Chiral Rabi model with a cross-Kerr term: fifth level of a sector

A doublet (σz = ±1, σ₊ = σ₋† = |↑⟩⟨↓|) couples to untruncated oscillators a and b. In units of a's quantum,
H = a†a + 0.75b†b + 0.25σz + 0.1a†a b†b + (aσ₊ + a†σ₋) + (b†σ₊ + bσ₋).
Enclose the fifth-lowest eigenvalue E among the states that H connects to |0,0,↑⟩ (no quanta in a, none in b).

Bounds are rounded outwards (lower ones down, upper ones up). Gaps come from the printed numbers.

bσ₋ annihilates |0,0,↑⟩, and a†σ₋ and b†σ₊ alternately generate |0,0,↑⟩, |1,0,↓⟩, |1,1,↑⟩, |2,1,↓⟩, |2,2,↑⟩, …. In this chain d(n) = ⟨n|H|n⟩ and β(n) = ⟨n−1|H|n⟩², counting sites from 0.
|j,j,↑⟩: d(2j) = j + 0.75j + 0.25 + 0.1j² = 0.1j² + 1.75j + 0.25, β(2j) = j.
|j+1,j,↓⟩: d(2j+1) = (j+1) + 0.75j − 0.25 + 0.1j(j+1) = 0.1j² + 1.85j + 0.75, β(2j+1) = j+1.
Thus d = 0.25, 0.75, 2.1, 2.7, 4.15, 4.85, 6.4, 7.2, … and β = 0, 1, 1, 2, 2, 3, 3, 4, ….

For any weight q > 0, a link can lower the energy by at most qψ(n)² + (β/q)ψ(n−1)², by a completed square. So H ≥ diag R, with R(n) = d(n) − q(n) − β(n+1)/q(n+1) and q(0) = 0. For the tail, q(2j) = 0.625j and q(2j+1) = 0.4(j+1) give
R(2j) = 0.1j² + 1.75j + 0.25 − 0.625j − 2.5 = 0.1j² + 1.125j − 2.25,
R(2j+1) = 0.1j² + 1.85j + 0.75 − 0.4(j+1) − 1.6 = 0.1j² + 1.45j − 1.25.
Beyond site 11, R(n) ≥ R(12) = 8.1 ≥ x = 3.663, so there the pivots of H − x, eliminated inwards by p(n) = d(n) − x − β(n+1)/p(n+1), are at least q(n). From q(12) = 3.75, rounding down:
p(11): 8.837 − 6/3.75 → 7.237
p(10): 7.837 − 6/7.237 → 7.007
p(9): 6.087 − 5/7.007 → 5.373
p(8): 5.187 − 5/5.373 → 4.256
p(7): 3.537 − 4/4.256 → 2.597
p(6): 2.737 − 4/2.597 → 1.196
p(5): 1.187 − 3/1.196 → −1.322
p(4): 0.487 + 3/1.322 → 2.756
p(3): −0.963 − 2/2.756 → −1.689
p(2): −1.563 + 2/1.689 → −0.379
p(1): −2.913 + 1/0.379 → −0.275
p(0): −3.413 + 1/0.275 → 0.223
With four negative pivots, Sylvester's law of inertia allows at most four levels below x, so E ≥ 3.663.

Cutting the chain after site 11 can only raise each level (Ritz). At x = 3.665, rounding up:
p(11): 8.835 → 8.835
p(10): 7.835 − 6/8.835 → 7.156
p(9): 6.085 − 5/7.156 → 5.387
p(8): 5.185 − 5/5.387 → 4.257
p(7): 3.535 − 4/4.257 → 2.596
p(6): 2.735 − 4/2.596 → 1.195
p(5): 1.185 − 3/1.195 → −1.325
p(4): 0.485 + 3/1.325 → 2.75
p(3): −0.965 − 2/2.75 → −1.692
p(2): −1.565 + 2/1.692 → −0.382
p(1): −2.915 + 1/0.382 → −0.297
p(0): −3.415 + 1/0.297 → −0.047
Five are negative, so E < 3.665.

Likewise, with more digits and enough sites to converge, for levels 1 to 6:
level | uncoupled | lower | upper
1 | 0.25 | −0.7319 | −0.7318
2 | 0.75 | 0.5100 | 0.5101
3 | 2.1 | 1.4956 | 1.4957
4 | 2.7 | 2.4531 | 2.4532
5 | 4.15 | 3.6641 | 3.6642
6 | 4.85 | 4.6498 | 4.6499
Levels 3 and 4 stay at least 0.957 apart.

Levels 4 to 6 have the mean spacing D ≈ 1.10. Each row is a separate certificate, whose pivots keep more digits than the worked ones.
last site kept | lower (pivots) | upper (chain cut there) | gap/D | time
4 | 2.02 (tail) | 5.24 | 2.9 | 3 ms
5 | 2.02 (tail) | 4.22 | 2.0 | 4 ms
7 | 3.56 | 3.75 | 0.17 | 3 ms
9 | 3.6592 | 3.6668 | 0.0069 | 3 ms
12 | 3.6641439 | 3.6641504 | 5.9e-6 | 3 ms
14 | 3.664149088 | 3.664149102 | 1.3e-8 | 4 ms
(tail): set by the least R further out.

The uncertified eigenvector's largest weights are 28% on |1,1,↑⟩, 20% on |2,1,↓⟩ and 19% on |3,3,↑⟩, with ⟨a†a⟩ ≈ 2.23, ⟨b†b⟩ ≈ 1.79 and ⟨σz⟩ ≈ 0.108.